Testing the harmonic approximation for a sech-type well in four-dimensional hyperbolic space

(a) A particle in four-dimensional hyperbolic space of curvature −1 has H = −∇² + V with V = −6 sech²r − 20 sech⁶r (ħ²/2m = 1), where r is the distance from a fixed point. E₀ is its lowest energy. Let C be the estimate of E₀ from the harmonic approximation at the minimum of V. Prove or refute the claim E₀ ≥ C.
(b) As in (a), with V = −6 sech²r − 36 sech⁶r.
(c) As in (a), with V = −6 sech²r − 60 sech⁶r.

Bounds are rounded outwards (lower ones down, upper ones up), and in the proof C is rounded towards E₀. Gaps and percentages come from the rounded numbers as printed.

(a) The ground state has no node, so work among radial states. Here ∇²ψ = ψ″ + 3ψ′ coth r, with weight sinh³r. Put y = sech²r ∈ (0, 1], so that y′ = −2y tanh r, tanh²r = 1 − y and V = −6y − 20y³.

V is least at r = 0, where V ≈ −26 + 66r², a 4-dimensional oscillator. So C = −26 + 4√66 > 6.496.

The state ψ = (sech r)^a has ⟨yⁿ⁺¹⟩/⟨yⁿ⟩ = (2a + 2n − 3)/(2a + 2n + 1), and kinetic energy 4a²/(2a + 1). So ⟨H⟩ = 4a²/(2a + 1) − 6(2a − 3)/(2a + 1) − 20(2a − 1)(2a − 3)/((2a + 3)(2a + 5)), which has a minimum near a = 4.64, and a = 5 gives E₀ ≤ 100/11 − 42/11 − 84/13 = −170/143 < −1.188. That is less than C, so the claim is false.

A valid lower bound. For real W(r), integrating ‖ψ′ + Wψ‖² by parts gives H = A†A + U, with A = d/dr + W and U = V + div W − W², where div W = W′ + 3W coth r. As A†A ≥ 0, E₀ ≥ inf U, and a number lies under U if the difference can be written with no negative term. With W = (a + by + ky²) tanh r, U = 3a − a² + (a² − 2ab + a + b − 6)y + (2ab − 2ak − b² + 3b − k)y² + (2ak + b² − 2bk + 5k − 20)y³ + (2bk − k²)y⁴ + k²y⁵, and inf U is largest near a = 3.30, b = 1.97 and k = 0.920. For W = (33/10 + 59y/30 + 14y²/15) tanh r,
  div W = 99/10 + 79y/15 + 149y²/30 + 14y³/3 and W² = 1089/100 + 209y/100 − 2657y²/900 − 1907y³/300 − 14y⁴/5 − 196y⁵/225
  U = −99/100 − 847y/300 + 7127y²/900 − 2693y³/300 + 14y⁴/5 + 196y⁵/225
  U + 2159/1600 = (y − 3/4)²[(y − 1/3)²(2489/675 + 196y/225) + (y − 319/675)² + 1139/455625] + (1/75)(y − 3/8)² ≥ 0
so E₀ ≥ −2159/1600 > −1.350.

So −1.350 ≤ E₀ ≤ −1.188, a gap of 4.5% of the binding energy (3.58 below the continuum at 9/4). Numerically (uncertified) E₀ ≈ −1.3314. On the same scale the lower bound misses it by 0.52%, and the upper by 4.0%. C ≈ 6.4962 lies above the numerical E₀ by 219% of that scale.

(b) Put y = sech²r ∈ (0, 1], so that y′ = −2y tanh r, tanh²r = 1 − y and V = −6y − 36y³.

V is least at r = 0, where V ≈ −42 + 114r², a 4-dimensional oscillator. So C = −42 + 4√114 > 0.708.

The state ψ = (sech r)^a has ⟨yⁿ⁺¹⟩/⟨yⁿ⟩ = (2a + 2n − 3)/(2a + 2n + 1), and kinetic energy 4a²/(2a + 1). So ⟨H⟩ = 4a²/(2a + 1) − 6(2a − 3)/(2a + 1) − 36(2a − 1)(2a − 3)/((2a + 3)(2a + 5)), which has a minimum near a = 7.05, and a = 7 gives E₀ ≤ 196/15 − 22/5 − 5148/323 = −7046/969 < −7.271. That is less than C, so the claim is false.

A valid lower bound. With W = (a + by) tanh r, U = 3a − a² + (a² − 2ab + a + b − 6)y + (2ab − b² + 3b)y² + (b² − 36)y³, and inf U is largest near a = 3.71 and b = 4.91. For W = (37/10 + 74y/15) tanh r,
  div W = 111/10 + 259y/30 + 74y²/5 and W² = 1369/100 + 1369y/60 − 2738y²/225 − 5476y³/225
  U = −259/100 − 1211y/60 + 6068y²/225 − 2624y³/225
  U + 113/15 = (y − 5/8)²(5351/450 − 2624y/225) + (1/2)(y − 55/72)² + 107/16200 ≥ 0
so E₀ ≥ −113/15 > −7.534.

So −7.534 ≤ E₀ ≤ −7.271, a gap of 2.7% of the binding energy (9.65 below the continuum at 9/4). Numerically (uncertified) E₀ ≈ −7.3982. On the same scale the lower bound misses it by 1.4%, and the upper by 1.3%. C ≈ 0.7083 lies above the numerical E₀ by 84% of that scale.

(c) Put y = sech²r ∈ (0, 1], so that y′ = −2y tanh r, tanh²r = 1 − y and V = −6y − 60y³.

V is least at r = 0, where V ≈ −66 + 186r², a 4-dimensional oscillator. So C = −66 + 4√186 > −11.448.

The state ψ = (sech r)^a has ⟨yⁿ⁺¹⟩/⟨yⁿ⟩ = (2a + 2n − 3)/(2a + 2n + 1), and kinetic energy 4a²/(2a + 1). So ⟨H⟩ = 4a²/(2a + 1) − 6(2a − 3)/(2a + 1) − 60(2a − 1)(2a − 3)/((2a + 3)(2a + 5)), which has a minimum near a = 10.0, and a = 10 gives E₀ ≤ 400/21 − 34/7 − 3876/115 = −47126/2415 < −19.513. That is less than C, so the claim is false.

A valid lower bound. With W = (a + by) tanh r, U = 3a − a² + (a² − 2ab + a + b − 6)y + (2ab − b² + 3b)y² + (b² − 60)y³, and inf U is largest near a = 5.04 and b = 6.53. For W = (5 + 79y/12) tanh r,
  div W = 15 + 139y/12 + 79y²/4 and W² = 25 + 245y/6 − 3239y²/144 − 6241y³/144
  U = −10 − 141y/4 + 6083y²/144 − 2399y³/144
  U + 10089/512 = (y − 3/4)²(4969/288 − 2399y/144) + y/768 ≥ 0
so E₀ ≥ −10089/512 > −19.706.

So −19.706 ≤ E₀ ≤ −19.513, a gap of 0.88% of the binding energy (21.9 below the continuum at 9/4). Numerically (uncertified) E₀ ≈ −19.6251. On the same scale the lower bound misses it by 0.37%, and the upper by 0.51%. C ≈ −11.4473 lies above the numerical E₀ by 37% of that scale.